Weighted clusters for the SU(3) Heisenberg model on the stacked star lattice, J = (1, 1, 1)

SU(3) spins, each with three colours, sit on the infinite stacked star lattice (identical layers directly above each other). Its 3D cell has six sites (A1 to A6), and A6(0,−1,0) is A6 shifted by (0,−1,0) cells. Each cell's 15 bonds form three symmetry classes:
class 1, J₁ = 1: A1–A2, A1–A3, A2–A3, A4–A5, A4–A6, A5–A6 (in a layer, making triangles)
class 2, J₂ = 1: A1–A6(0,−1,0), A2–A4, A3–A5(−1,0,0) (in a layer, making dimers)
class 3, J₃ = 1: A1–A1(0,0,1), A2–A2(0,0,1), A3–A3(0,0,1), A4–A4(0,0,1), A5–A5(0,0,1), A6–A6(0,0,1) (between layers, making chains)
H = Σ J Pᵢⱼ counts each bond once. Pᵢⱼ swaps two sites' colours. Bound the ground-state energy per site, e.

Bounds are rounded outwards (lower ones down, upper ones up), and a tiny safety margin can shift even round values. Unless stated otherwise, gaps and percentages come from the printed numbers.

Let p₁, p₂, p₃ be the means of ⟨P⟩ over each class. Then e = p₁ + 0.5 p₂ + p₃. The contents of Young diagrams with at most three rows show 2p₁ + p₂ + 2p₃ ≥ −2 on a five-arm star (A1, A2, A3, A1(0,0,1), A1(0,0,−1), A6(0,−1,0)). Multiplying by 0.5 gives e ≥ −1.0000.

Any state bounds e from above. These repeat a unit along the given cell vectors, perhaps with commuting or disjoint gates on top, so that interval arithmetic can evaluate them on the infinite lattice.
optimized unit | repeated by | e ≤
twelve unentangled spins | (1,0,0) (0,1,1) (0,0,2) | 10⁻⁶
two 9-site clusters | (1,0,0) (0,1,0) (0,0,3) | −0.6334
two 9-site clusters joined by six 3-site gates | (1,0,1) (1,−1,−1) (0,0,3) | −0.6339

For Anderson's cluster bound, spread one cell's total couplings, 6 for p₁, 3 for p₂ and 6 for p₃, over the matching terms in a cluster, to make an operator W. Averaged over its symmetry copies, ⟨W⟩ = 6e in the ground state, so e ≥ λ/6 for its lowest eigenvalue λ. The weights can be tuned, and other terms added with weights that cancel over equivalent places, since neither changes that average. These are four of 28 clusters tried with tuned weights, each the best trade-off of bound and simplicity in its size range, except III, picked as a weaker contrast:
I, A1 with its five neighbours: A1, A6(0,−1,0), A2, A3, A1(0,0,1), A1(0,0,−1)
II, A1 with two of its five neighbours and six further sites: A1, A2, A3, A4, A5(−1,0,0), A2(0,0,1), A2(0,0,−1), A3(0,0,1), A3(0,0,−1)
III, a class-1 bond with three of its seven neighbours and four further sites: A1, A2, A3, A4, A6(0,−1,0), A4(0,0,1), A4(0,0,−1), A6(0,−1,1), A6(0,−1,−1)
IV, a square with seven of its ten neighbours: A1, A2, A2(0,0,1), A1(0,0,1), A3, A3(0,0,1), A6(0,−1,0), A6(0,−1,1), A4, A4(0,0,1), A1(0,0,−1)

The table has certified lower bounds on e, with the number of free weights in brackets. The gap is from a row's best bound to the best trial state's energy, relative to 1.4672, that state's depth below the infinite-temperature energy 5/6.
cluster | sites | bonds by class | equal weights | tuned weights | added pair terms | added three-site terms | gap | seconds
I | 6 | 3+1+2 | −1.2406 | −1.0001 (1) | none free | none free | 25% | 0.2
II | 9 | 5+2+4 | −1.1517 | −0.9918 (2) | −0.9816 (4) | −0.9697 (10) | 23% | 1
III | 9 | 3+2+4 | −1.9025 | −1.8984 (1) | −1.8869 (4) | −1.8862 (9) | 85% | 0.8
IV | 11 | 6+4+6 | −1.2133 | −0.9652 (13) | −0.9542 (42) | not run | 22% | 17
On IV, tuned weights close 43% of the gap from −1.2133 and added pair terms 1.9%. The 6 sites of I beat the 9 of III by 0.8861.

Number the sites of IV from 1 to 11. Each row's terms share its weight evenly.
for | terms | equal weight | mean in a ground state of that W | tuned weight
p₁ | 1–2 | 1 | −0.518 | 2.304
p₁ | 1–5 | 1 | −0.712 | 1.763
p₁ | 2–5 | 1 | −0.832 | 0.32
p₁ | 3–4 | 1 | −0.819 | 0.798
p₁ | 3–6 | 1 | −0.866 | 0.367
p₁ | 4–6 | 1 | −0.840 | 0.448
p₂ | 1–7 | 0.75 | −0.012 | 1.576
p₂ | 2–9 | 0.75 | −0.261 | 0.536
p₂ | 3–10 | 0.75 | −0.016 | 0.461
p₂ | 4–8 | 0.75 | −0.033 | 0.427
p₃ | 1–4 | 1 | −0.034 | 2.482
p₃ | 1–11 | 1 | −0.471 | 1.454
p₃ | 2–3 | 1 | 0.010 | 1.226
p₃ | 5–6 | 1 | −0.115 | 0.625
p₃ | 7–8 | 1 | −0.923 | 0.06
p₃ | 9–10 | 1 | −0.919 | 0.153
Equal weights let p₃ be −0.923 on 7–8 but 0.010 on the equivalent 2–3. Tuning gives these two terms the weights 0.060 and 1.2, and both means become −0.338 in a mixture of the tuned W's lowest states. For the Young diagrams [5,4,2], [4,4,3], [5,3,3], [6,3,2], [7,2,2], W's lowest levels are −5.7910, −5.7909, −5.7905, −5.7708, −5.3233, and no other sector goes below the least of them. With these rounded weights, interval Cholesky factorization proves W ≥ −5.7911, so e ≥ −0.9652.

That optimum still tells apart operators that the lattice makes equivalent. Added terms equalize the sets (a), (b) and (c) in turn, each the best of up to four tried, using 19 of the 29 further free weights.
set | added terms | mean just before its turn | weight
(a) | P on 1–8 | 0.513 | 0.221
(a) | P on 2–10 | 0.256 | 0.009
(a) | P on 3–9 | 0.347 | −0.157
(a) | P on 4–7 | 0.521 | −0.044
(a) | P on 7–11 | −0.029 | −0.029
(b) | P on 1–10 | 0.284 | 0.278
(b) | P on 2–8 | 0.245 | 0.083
(b) | P on 3–7 | 0.248 | −0.008
(b) | P on 4–9 | 0.183 | −0.069
(b) | P on 5–8 | 0.226 | 0.019
(b) | P on 5–10 | 0.163 | −0.04
(b) | P on 6–7 | 0.129 | −0.081
(b) | P on 6–9 | 0.185 | −0.104
(b) | P on 9–11 | 0.139 | −0.078
(c) | P on 1–3 | 0.510 | 0.234
(c) | P on 1–6 | 0.461 | 0.124
(c) | P on 2–4 | 0.495 | 0.054
(c) | P on 2–6 | 0.437 | −0.004
(c) | P on 2–11 | 0.374 | −0.131
(c) | P on 3–5 | 0.418 | −0.126
(c) | P on 4–5 | 0.432 | −0.098
(c) | P on 5–11 | 0.495 | −0.053
The 16 earlier weights are now 2.448, 1.773, 0.447, 0.775, 0.255, 0.302, 1.678, 0.623, 0.36, 0.339, 2.419, 1.637, 1.271, 0.503, 0.067, 0.103. With this rounding, W ≥ −5.7380, so e ≥ −0.9564, a gain of 0.0088. With unrounded weights, the three steps bring 41.3%, 30.3% and 28.4% of the gain. The table's −0.9542 comes from a separate certificate, with all 42 free weights tuned to seven decimals.

The best lower bound is the table's entry for IV with added pair terms, whose certificate isn't printed. So −0.9542 ≤ e ≤ −0.6339, which is 0.6339 to 0.9542 below the unentangled state's 0.
uncertified mean | optimum of cluster IV | best trial state | difference × coefficient in e
p₁ | −0.4924 | −0.8873 | −0.3949
p₂ | −0.2932 | 0.3301 | 0.3117
p₃ | −0.3151 | 0.0882 | 0.4033
The last column adds up to 0.3201, which differs from cluster IV's gap of 0.3203 owing to rounding.

Retuning cluster II, without added terms, at other values of J₂ gives these bounds, beside its uncertified means:
J₂ | e ≥ | p₁ | p₂ | p₃
0.25 | −0.9114 | −0.54 | 0.09 | −0.39
0.5 | −0.9165 | −0.47 | −0.15 | −0.41
0.75 | −0.9459 | −0.43 | −0.31 | −0.40
1.25 | −1.0688 | −0.24 | −0.75 | −0.36
1.5 | −1.1675 | −0.18 | −0.82 | −0.37
2 | −1.3848 | −0.09 | −0.90 | −0.39
Used as a trial state at another J₂, the original ground state has energy e + (0.5 p₂)(J₂ − 1), which can't be below that row's bound. Since e ≤ −0.6339, J₂ = 0.25 gives p₂ ≤ (−0.9114 + 0.6339)/(−0.375) ≤ 0.740.